Testing six moments of three qubits

X, Y, Z are Pauli matrices. Does any state have these means?
  (a) ⟨X₁⟩ = 0.6, ⟨X₂⟩ = −0.4, ⟨Z₂⟩ = −0.9, ⟨X₁Z₂⟩ = −0.3, ⟨Z₁X₃⟩ = −0.3, ⟨Z₁Z₂X₃⟩ = 0.6
  (b) ⟨X₁⟩ = 0.7, ⟨X₂⟩ = −0.1, ⟨Z₂⟩ = −0.2, ⟨X₁Z₂⟩ = 0.4, ⟨Z₁X₃⟩ = −0.3, ⟨Z₁Z₂X₃⟩ = −0.4
  (c) ⟨X₁⟩ = −0.4, ⟨X₂⟩ = 0.3, ⟨Z₂⟩ = 0.5, ⟨X₁Z₂⟩ = −0.9, ⟨Z₁X₃⟩ = −0.8, ⟨Z₁Z₂X₃⟩ = 0.1
  (d) ⟨X₁⟩ = −0.5, ⟨X₂⟩ = −0.4, ⟨Z₂⟩ = −0.4, ⟨X₁Z₂⟩ = −0.6, ⟨Z₁X₃⟩ = −0.4, ⟨Z₁Z₂X₃⟩ = 0.6

(a) For A = x₁ + x₂·X₁ + x₃·Z₂ + x₄·iY₂ + x₅·Z₁X₃ with real x, every state has ⟨A†A⟩ = xᵀMx ≥ 0. Here Mᵢⱼ is the real part of ⟨Oᵢ†Oⱼ⟩, for the operators O in A:
  M₁₁ = 1; M₁₂ = ⟨X₁⟩; M₁₃ = ⟨Z₂⟩; M₁₄ = 0; M₁₅ = ⟨Z₁X₃⟩
  M₂₂ = 1; M₂₃ = ⟨X₁Z₂⟩; M₂₄ = 0; M₂₅ = 0
  M₃₃ = 1; M₃₄ = ⟨X₂⟩; M₃₅ = ⟨Z₁Z₂X₃⟩
  M₄₄ = 1; M₄₅ = 0
  M₅₅ = 1
With the given numbers, M = [[1, 0.6, −0.9, 0, −0.3], [0.6, 1, −0.3, 0, 0], [−0.9, −0.3, 1, −0.4, 0.6], [0, 0, −0.4, 1, 0], [−0.3, 0, 0.6, 0, 1]]. No principal 2 × 2 minor is negative. Completing squares,
  10xᵀMx = (2/5)(−2x₃ + 5x₄)² + (1/10)(6x₁ + 10x₂ − 3x₃)² + (1/10)(−3x₁ + 6x₃ + 10x₅)² + (3/130)(−18x₁ + 13x₃)² − (257/130)x₁².

The squared forms are independent, so a negative coefficient makes xᵀMx negative for some x, and no state has these means. For example, A = 2 − X₁ + 2Z₂ + iY₂ − Z₁X₃ demands 11 − 4⟨X₁⟩ + 8⟨Z₂⟩ − 4⟨Z₁X₃⟩ − 4⟨X₁Z₂⟩ + 4⟨X₂⟩ − 4⟨Z₁Z₂X₃⟩ ≥ 0, but 11 − 4·0.6 + 8·(−0.9) − 4·(−0.3) − 4·(−0.3) + 4·(−0.4) − 4·0.6 = −0.2.

(b) With the given numbers, M = [[1, 0.7, −0.2, 0, −0.3], [0.7, 1, 0.4, 0, 0], [−0.2, 0.4, 1, −0.1, −0.4], [0, 0, −0.1, 1, 0], [−0.3, 0, −0.4, 0, 1]]. Completing squares,
  10xᵀMx = (1/10)(−x₃ + 10x₄)² + (1/10)(7x₁ + 10x₂ + 4x₃)² + (1/10)(−3x₁ − 4x₃ + 10x₅)² + (3/35)(7x₁ − 10x₃)² − (131/70)x₃².

No state has these means: A = 2 − 2X₁ + 2Z₂ + Z₁X₃ demands 13 − 8⟨X₁⟩ + 8⟨Z₂⟩ + 4⟨Z₁X₃⟩ − 8⟨X₁Z₂⟩ + 4⟨Z₁Z₂X₃⟩ ≥ 0, but 13 − 8·0.7 + 8·(−0.2) + 4·(−0.3) − 8·0.4 + 4·(−0.4) = −0.2.

(c) With the given numbers, M = [[1, −0.4, 0.5, 0, −0.8], [−0.4, 1, −0.9, 0, 0], [0.5, −0.9, 1, 0.3, 0.1], [0, 0, 0.3, 1, 0], [−0.8, 0, 0.1, 0, 1]]. Completing squares,
  10xᵀMx = (1/10)(3x₃ + 10x₄)² + (1/10)(−4x₁ + 10x₂ − 9x₃)² + (1/25)(7x₁ + 5x₃ + 5x₅)² + (1/225)(−47x₁ + 45x₅)² − (152/45)x₁².

No state has these means: A = 2 − X₁ − 2Z₂ + iY₂ + 2Z₁X₃ demands 14 − 4⟨X₁⟩ − 8⟨Z₂⟩ + 8⟨Z₁X₃⟩ + 4⟨X₁Z₂⟩ − 4⟨X₂⟩ − 8⟨Z₁Z₂X₃⟩ ≥ 0, but 14 − 4·(−0.4) − 8·0.5 + 8·(−0.8) + 4·(−0.9) − 4·0.3 − 8·0.1 = −0.4.

(d) With the given numbers, M = [[1, −0.5, −0.4, 0, −0.4], [−0.5, 1, −0.6, 0, 0], [−0.4, −0.6, 1, −0.4, 0.6], [0, 0, −0.4, 1, 0], [−0.4, 0, 0.6, 0, 1]]. Completing squares,
  10xᵀMx = (2/5)(−2x₃ + 5x₄)² + (2/5)(−2x₁ + 3x₃ + 5x₅)² + (1/10)(−5x₁ + 10x₂ − 6x₃)² + (1/30)(−23x₁ + 6x₃)² − (176/15)x₁².

No state has these means: A = 1 + 2X₁ + 2Z₂ + iY₂ − Z₁X₃ demands 11 + 4⟨X₁⟩ + 4⟨Z₂⟩ − 2⟨Z₁X₃⟩ + 8⟨X₁Z₂⟩ + 4⟨X₂⟩ − 4⟨Z₁Z₂X₃⟩ ≥ 0, but 11 + 4·(−0.5) + 4·(−0.4) − 2·(−0.4) + 8·(−0.6) + 4·(−0.4) − 4·0.6 = −0.6.